Three-spin clusters in a Heisenberg magnet on an infinite decorated chain of five sites per cell

Site i has spin sᵢ and spin vector Sᵢ (ħ = 1). H is the sum of h over all shifts of the site numbers by multiples of 5. Enclose the ground-state energy per cell, e₀, for
  (a) h = 4S₁·S₄ + 4S₂·S₃ + 4S₃·S₅ + 2S₄·S₅ + S₄·S₈ + S₄·S₁₀, with all spins 1/2
  (b) h = S₁·S₄ + 4S₂·S₃ + 4S₃·S₅ + S₄·S₅ + S₄·S₈ + 2S₄·S₁₀, with all spins 1/2
  (c) h = 4S₁·S₄ + S₂·S₃ + 4S₃·S₅ + S₄·S₅ + S₄·S₈ + S₄·S₁₀, with all spins 1/2
  (d) h = 5S₁·S₄ + S₂·S₃ + 5S₃·S₅ + S₄·S₅ + S₄·S₈ + 5S₄·S₁₀, with all spins 1/2

Bounds are rounded outwards (lower ones down, upper ones up). Percentages come from the rounded numbers as printed.

(a) Giving each term its own lowest eigenvalue, e₀ ≥ −12. On the doublets of three spins ½, the swaps 2Sᵢ·Sⱼ + ½ act as reflections in mirrors 60° apart. So a cluster with couplings u, v, w has the levels −(u + v + w)/4 ± R/2, with R² = u² + v² + w² − uv − uw − vw, and a quartet at (u + v + w)/4. Translates of a term count as the same term. Split h into these parts:
  4S₁·S₄ + 2S₄·S₅ has R² = 16 + 4 − 8 = 12, minimum −3/2 − √3
  4S₂·S₃ + 3S₃·S₅ has R² = 16 + 9 − 12 = 13, minimum −7/4 − √13/2
  S₄·S₈ + S₄·S₁₀ + S₈·S₁₀ has R² = 1 + 1 + 1 − 1 − 1 − 1 = 0, minimum −3/4
The shared terms add up: 3 + 1 = 4 for S₃·S₅. So e₀ ≥ −4 − √3 − √13/2 ≥ −7.5349.

For an upper bound, take the state, repeated every five sites, with
  S₂ + S₅ (spin 1) and S₃ coupled to spin 1/2 up, with scalar product −1 and ⟨S₂ᶻ⟩ = ⟨S₅ᶻ⟩ = 1/3, ⟨S₃ᶻ⟩ = −1/6
  the singlet S₁·S₄ = −3/4
In a group of sites at its largest spin p, Sᵢ acts as sᵢ/p times the group's spin, and an inner bond gives sᵢsⱼ. The moments follow from a rule: if spins p and q are coupled to total spin S with Sᶻ = S, the first has the mean z component [S(S+1) + p(p+1) − q(q+1)]/(2S + 2). A bond between separate factors of the state gives ⟨Sᵢᶻ⟩⟨Sⱼᶻ⟩. This gives ⟨h⟩ = 4·(−3/4) + 4·(−1/2) + 4·(−1/2) = −7.

Hence −7.5349 ≤ e₀ ≤ −7, a gap of 7.6% of the trial energy's depth below the spectrum's mean (at 0).

(b) Term by term, e₀ ≥ −39/4. Split h into these parts:
  (1/2)S₁·S₄ + (1/2)S₄·S₅ has R² = 1/4 + 1/4 − 1/4 = 1/4, minimum −1/2
  (1/2)S₁·S₄ + (1/2)S₄·S₁₀ has R² = 1/4, minimum −1/2
  4S₂·S₃ + 3S₃·S₅ has R² = 13, minimum −7/4 − √13/2
  (1/2)S₄·S₅ + (1/2)S₄·S₁₀ has R² = 1/4, minimum −1/2
  S₄·S₈ + S₄·S₁₀ + S₈·S₁₀ has R² = 0, minimum −3/4
Here 1/2 + 1/2 = 1 for S₁·S₄, S₄·S₅; 1/2 + 1/2 + 1 = 2 for S₄·S₁₀; 3 + 1 = 4 for S₃·S₅. So e₀ ≥ −4 − √13/2 ≥ −5.8028.

For an upper bound, take the state, repeated every five sites, with
  S₂ + S₅ (spin 1) and S₃ coupled to spin 1/2 up, with scalar product −1 and ⟨S₂ᶻ⟩ = ⟨S₅ᶻ⟩ = 1/3, ⟨S₃ᶻ⟩ = −1/6
  the singlet S₁·S₄ = −3/4
This gives ⟨h⟩ = −3/4 + 4·(−1/2) + 4·(−1/2) = −19/4 = −4.75.

Hence −5.8028 ≤ e₀ ≤ −4.75, a gap of 22% of the trial energy's depth below the spectrum's mean (at 0).

(c) Term by term, e₀ ≥ −9. Split h into these parts:
  4S₁·S₄ + S₄·S₅ has R² = 16 + 1 − 4 = 13, minimum −5/4 − √13/2
  S₂·S₃ + 3S₃·S₅ has R² = 1 + 9 − 3 = 7, minimum −1 − √7/2
  S₄·S₈ + S₄·S₁₀ + S₈·S₁₀ has R² = 0, minimum −3/4
Here 3 + 1 = 4 for S₃·S₅. So e₀ ≥ −3 − √7/2 − √13/2 ≥ −6.1257.

For an upper bound, take the state, repeated every five sites, with
  the singlets S₁·S₄ = S₃·S₅ = −3/4
  S₂ᶻ = 1/2
This gives ⟨h⟩ = 4·(−3/4) + 4·(−3/4) = −6.

Hence −6.1257 ≤ e₀ ≤ −6, a gap of 2.1% of the trial energy's depth below the spectrum's mean (at 0).

(d) Term by term, e₀ ≥ −27/2. Split h into these parts:
  (3/2)S₁·S₄ + S₄·S₅ has R² = 9/4 + 1 − 3/2 = 7/4, minimum −5/8 − √7/4
  (7/2)S₁·S₄ + (7/3)S₄·S₁₀ has R² = 49/4 + 49/9 − 49/6 = 343/36, minimum −35/24 − 7√7/12
  S₂·S₃ + (3/2)S₃·S₅ has R² = 1 + 9/4 − 3/2 = 7/4, minimum −5/8 − √7/4
  S₄·S₈ + (8/3)S₄·S₁₀ + (7/2)S₈·S₁₀ has R² = 1 + 64/9 + 49/4 − 8/3 − 7/2 − 28/3 = 175/36, minimum −43/24 − 5√7/12
Here 3/2 + 7/2 = 5 for S₁·S₄, S₃·S₅; 7/3 + 8/3 = 5 for S₄·S₁₀. So e₀ ≥ −9/2 − 3√7/2 ≥ −8.4687.

For an upper bound, take the state, repeated every five sites, with
  the singlets S₁·S₄ = S₃·S₅ = −3/4
  S₂ᶻ = 1/2
This gives ⟨h⟩ = 5·(−3/4) + 5·(−3/4) = −15/2 = −7.5.

Hence −8.4687 ≤ e₀ ≤ −7.5, a gap of 13% of the trial energy's depth below the spectrum's mean (at 0).